Frustrating spins 1/2 on a triangulated polyhedron with 10 vertices

All 10 sites have spin s = 1/2. H = Σ J Sᵢ·Sⱼ over 24 bonds:
J = 1 on 1–2, 1–4, 1–10, 2–3, 2–9, 3–4, 3–8, 4–5, 4–6, 5–8, 6–10, 7–8, 7–10, 8–9, 9–10
J = x on 2–4, 2–8, 2–10, 4–8, 4–10, 5–6, 5–7, 6–7, 8–10
As x rises from 0, bound the first point x* at which the ground state's total spin changes.

Bounds are rounded outwards (lower ones down, upper ones up), and the intercepts and slopes of the states' lines are rounded up. Percentages come from the printed bounds.

Write H = A + xB. For x ≤ 0, Lieb–Mattis applies to the sublattices {1,3,5,6,7,9} and {2,4,8,10}, of spins 6×1/2 = 3 and 4×1/2 = 2, so S = 1. Let E be the lowest energy with S = 1, and F that of the other 5 sectors. Certified diagonalization (<0.1 s) gives, at x = 0:
S | multiplets | energy ≥ | slope ⟨B⟩ ≤
0 | 42 | −4.612 | 0.444
1 | 90 | −5.518 | 1.905
2 | 75 | −4.216 | 1.896
3 | 35 | −2.209 | 2.003
4 | 9 | 0.525 | 2.223
The one sector left out has energy ≥ 3.749.

Split B into solvable pieces, with S(…) summing spins:
  0.5 S(2,4,8,10)² ≥ 0
  0.5 S(5,6,7)² ≥ 0.5×(1/2)×(3/2) = 0.375
Subtract the squares' s(s+1) terms, 3.5×0.75 = 2.625. So B ≥ 0.375 − 2.625 = −2.25. By Weyl, F ≥ −4.612 − 2.25x while E's state at x = 0 gives E ≤ −5.517 + 1.905x, so x* ≥ 0.905/4.155 ≥ 0.217.

E and F are concave, so they lie above their chords and below their states' lines ⟨A⟩ + x⟨B⟩. The spin holds while one of E's lines is under F's chords, and has changed once one of F's lines is under E's chords. A coarse scan first finds the spin changed at x = 1, so start there.
x = 1: E ≥ −4.546 with line −3.091 − 1.454x, and F ≥ −4.653 (S = 0) with line −3.829 − 0.822x.
  −5.517 + 1.905x minus F's chord is −0.905 at 0 and 1.041 at 1, so x* ≥ 1×0.905/1.946 ≥ 0.46.
  −3.829 − 0.822x minus E's chord is 1.689 at 0 and −0.105 at 1, so x* ≤ 1×1.689/1.794 ≤ 0.95.
x = 0.7: E ≥ −4.426 with line −5.077 + 0.931x, and F ≥ −4.491 (S = 0) with line −4.312 − 0.254x.
  −5.077 + 0.931x minus F's chord is −0.465 at 0 and 0.0657 at 0.7, so x* ≥ 0.7×0.465/0.5307 ≥ 0.613.
  −4.312 − 0.254x minus E's chord is 1.206 at 0 and −0.0638 at 0.7, so x* ≤ 0.7×1.206/1.2698 ≤ 0.665.
x = 0.65: E ≥ −4.476 with line −5.173 + 1.074x, and F ≥ −4.481 (S = 0) with line −4.37 − 0.168x.
  −5.173 + 1.074x minus F's chord is −0.561 at 0 and 0.0061 at 0.65, so x* ≥ 0.65×0.561/0.5671 ≥ 0.6430.
  −4.37 − 0.168x minus E's chord is 1.148 at 0 and −0.0032 at 0.65, so x* ≤ 0.65×1.148/1.1512 ≤ 0.6482.
x = 0.645: E ≥ −4.4814 with line −5.1825 + 1.0872x, and F ≥ −4.4795 (S = 0) with line −4.376 − 0.1603x.
  [0, 0.645] is safe: at worst, at 0.645, −4.481 < −4.480.
  −5.1825 + 1.0872x minus F's chord is −0.001756 at 0.645 and 0.00518 at 0.65, so x* ≥ 0.645 + 0.005×0.001756/0.006936 ≥ 0.6462.
  −4.376 − 0.1603x minus E's chord is 0.0020065 at 0.645 and −0.004195 at 0.65, so x* ≤ 0.645 + 0.005×0.0020065/0.0062015 ≤ 0.6467.

So 0.6462 ≤ x* ≤ 0.6467. The width is 0.077% of the lower end, and Weyl's bound reached 34% of that end. To first order in x, S = 0 would cross at (−4.612 + 5.518)/(1.905 − 0.444) ≈ 0.620. Classical spins start to cant near 0.477. Further diagonalization finds a ground state with S = 0 at x = 0.648 and 1; S = 1 at x = 1.5, 2 and 3; S = 0 at x = 5 and 10.